The order of the low levels of H₅³⁺ (centred square, R = 2 bohr)

Two electrons move in the continuum around fixed nuclei: H(2), H(3), H(4) and H(5) go round a square, at a distance R from H(1) at its centre, where R = 2. In atomic units Ĥ = h₁ + h₂ + 1/r₁₂, with h = −∇²/2 − 1/r_H(1) − 1/r_H(2) − 1/r_H(3) − 1/r_H(4) − 1/r_H(5). Energies omit the nuclear repulsion, 4·1/2 + 4·1/2.828 + 2·1/4 ≈ 3.914. The point group is D4h, with H(1) at (0, 0, 0) and H(2) at (2.00, 0, 0) and the others placed by symmetry. Levels are numbered 1¹A₁g, 2¹A₁g, … in each sector. How much of their order can be proved?

Bounds are rounded outwards (lower ones down, upper ones up). Gaps come from the printed numbers.

The states of h below −0.58 are counted by the eigenvalues above 1 of its Birman–Schwinger kernel. Expanding that in 1425 Sturmians, with a bound on the rest, shows that eigenvalue number 29 is at most 0.978, so there are only 28: 5×a₁g + 5×eu + 2×b₁g + 3×a₂u + 2×b₂g + 2×eg + b₂u + b₁u. Gaussian orbitals |i⟩ approximate those, and 2×eu + b₂g + a₁g + eg more allow for correlation. Bounds on their residuals prove h ≥ Σ eᵢ|i⟩⟨i| − 0.58(1 − P), where P projects on all 36. These are the main ones used below, with their radius about the centre of charge, their mean inverse distance from each kind of centre (which shows where they sit) and their e:

orbital | √⟨r²⟩ | ⟨1/r_H(1)⟩ | ⟨1/r_H(2)⟩ | e
1a₁g | 1.45 | 1.08 | 0.52 | −2.4916
1eu | 2.15 | 0.55 | 0.55 | −1.9150
1b₁g | 2.44 | 0.46 | 0.58 | −1.5925
2a₁g | 2.46 | 0.79 | 0.48 | −1.5198
1a₂u | 2.3 | 0.55 | 0.39 | −1.4814
1b₂g | 2.9 | 0.40 | 0.39 | −1.1890
1eg | 3.1 | 0.38 | 0.35 | −1.0773
3a₁g | 3.2 | 0.38 | 0.33 | −1.0685
2eu | 4.0 | 0.35 | 0.31 | −0.9693

Without repulsion a configuration has its bare energy, the sum of its e. A state with an electron outside P is only known to lie above −2.4916 − 0.58 = −3.0716, a ceiling on every bound from these orbitals. Bazley's projection restores part of the repulsion: by Cauchy–Schwarz, 1/r₁₂ is at least the operator that is (Q r₁₂ Q)⁻¹ on a set Q of configurations and 0 elsewhere, so that replacement lowers every level. Here Q holds all 1296 products, and the true Ĥ in the same space gives upper bounds (34 s). Each gap is relative to the level's distance below the one-electron ion at −2.491.

level | leading configuration (uncertified) | its bare energy | lower | upper | gap
1¹A₁g | (1a₁g)² 93% | −2.4916 − 2.4916 = −4.9832 | −4.393 | −4.367 | 1.4%
1³Eu | 1a₁g 1eu 98% | −2.4916 − 1.9150 = −4.4066 | −4.013 | −4.007 | 0.40%
1¹Eu | 1a₁g 1eu 94% | −2.4916 − 1.9150 = −4.4066 | −3.880 | −3.857 | 1.7%
1¹B₁g | 1a₁g 1b₁g 80% | −2.4916 − 1.5925 = −4.0841 | −3.704 | −3.689 | 1.3%
1³B₁g | 1a₁g 1b₁g 98% | −2.4916 − 1.5925 = −4.0841 | −3.694 | −3.677 | 1.4%
1³A₁g | 1a₁g 2a₁g 97% | −2.4916 − 1.5198 = −4.0114 | −3.622 | −3.605 | 1.5%
1³A₂u | 1a₁g 1a₂u 96% | −2.4916 − 1.4814 = −3.9730 | −3.579 | −3.565 | 1.3%
2¹A₁g | 1a₁g 2a₁g 65% | −2.4916 − 1.5198 = −4.0114 | −3.530 | −3.479 | 5.2%
1¹A₂u | 1a₁g 1a₂u 91% | −2.4916 − 1.4814 = −3.9730 | −3.515 | −3.485 | 3.0%
1¹B₂g | (1eu)² 82% | −1.9150 − 1.9150 = −3.8300 | −3.473 | −3.467 | 0.61%
1³A₂g | (1eu)² 98% | −1.9150 − 1.9150 = −3.8300 | −3.460 | −3.454 | 0.62%
3¹A₁g | (1eu)² 60% | −1.9150 − 1.9150 = −3.8300 | −3.354 | −3.329 | 3.0%
2¹B₁g | (1eu)² 71% | −1.9150 − 1.9150 = −3.8300 | −3.341 | −3.302 | 4.8%
1³B₂g | 1a₁g 1b₂g 96% | −2.4916 − 1.1890 = −3.6806 | −3.333 | −3.325 | 0.96%
2¹B₂g | 1a₁g 1b₂g 77% | −2.4916 − 1.1890 = −3.6806 | −3.291 | −3.274 | 2.2%
1¹Eg | 1a₁g 1eg 88% | −2.4916 − 1.0773 = −3.5689 | −3.246 | −3.236 | 1.3%
2³A₁g | 1a₁g 3a₁g 94% | −2.4916 − 1.0685 = −3.5601 | −3.244 | −3.231 | 1.8%
1³Eg | 1a₁g 1eg 94% | −2.4916 − 1.0773 = −3.5689 | −3.242 | −3.233 | 1.2%
4¹A₁g | 1a₁g 3a₁g 81% | −2.4916 − 1.0685 = −3.5601 | −3.232 | −3.211 | 2.9%
2³Eu | 1eu 1b₁g 83% | −1.9150 − 1.5925 = −3.5075 | −3.204 | −3.196 | 1.1%
3³Eu | 1a₁g 2eu 84% | −2.4916 − 0.9693 = −3.4609 | −3.187 | −3.179 | 1.2%
2¹Eu | 1a₁g 2eu 67% | −2.4916 − 0.9693 = −3.4609 | −3.185 | −3.177 | 1.2%

The same calculation puts every other level at −3.106 or above, so exactly 9·1 + 3·2 + 6·3 + 4·6 = 57 states lie lower, counting each level's spin and spatial degeneracy. The proved order is 1¹A₁g < 1³Eu < 1¹Eu < {1¹B₁g, 1³B₁g} < 1³A₁g < 1³A₂u < {2¹A₁g, 1¹A₂u} < 1¹B₂g < 1³A₂g < {3¹A₁g, 2¹B₁g, 1³B₂g} < 2¹B₂g < {1¹Eg, 2³A₁g, 1³Eg, 4¹A₁g} < 2³Eu < {3³Eu, 2¹Eu}, with chains of overlapping enclosures in braces. Within braces, 1¹Eg and 1³Eg lie below 4¹A₁g. Repulsion puts 1³A₂u below 2¹A₁g, although 1a₁g 1a₂u starts 0.0384 above 1a₁g 2a₁g.

Separate Temple–Lehmann bounds with correlated Gaussians narrow 1¹A₁g to [−4.3718293, −4.3718132], 1³Eu to [−4.0078901, −4.0078146] and 1¹Eu to [−3.861969, −3.861826].

Where one configuration makes up at least half of both a triplet and a singlet of the same symmetry, the best of these enclosures test Hund's rule. The means are those of the pure configuration in each spin:

configuration | levels | ⟨r₁₂⟩ | ⟨1/r₁₂⟩ | singlet − triplet | lower level
1a₁g 1eu | 1³Eu, 1¹Eu | 2.73, 2.08 | 0.418, 0.616 | [0.1458456, 0.1460641] | triplet
1a₁g 1b₁g | 1³B₁g, 1¹B₁g | 2.70, 2.61 | 0.419, 0.498 | [−0.027, 0.005] | undecided
1a₁g 2a₁g | 1³A₁g, 2¹A₁g | 2.70, 2.51 | 0.424, 0.623 | [0.075, 0.143] | triplet
1a₁g 1a₂u | 1³A₂u, 1¹A₂u | 2.69, 2.33 | 0.430, 0.551 | [0.050, 0.094] | triplet
1a₁g 1b₂g | 1³B₂g, 2¹B₂g | 3.06, 3.01 | 0.378, 0.416 | [0.034, 0.059] | triplet
1a₁g 3a₁g | 2³A₁g, 4¹A₁g | 3.31, 3.28 | 0.348, 0.372 | [−0.001, 0.033] | undecided
1a₁g 1eg | 1³Eg, 1¹Eg | 3.20, 3.17 | 0.360, 0.385 | [−0.013, 0.006] | undecided
1a₁g 2eu | 3³Eu, 2¹Eu | 3.95, 3.91 | 0.305, 0.349 | [−0.006, 0.010] | undecided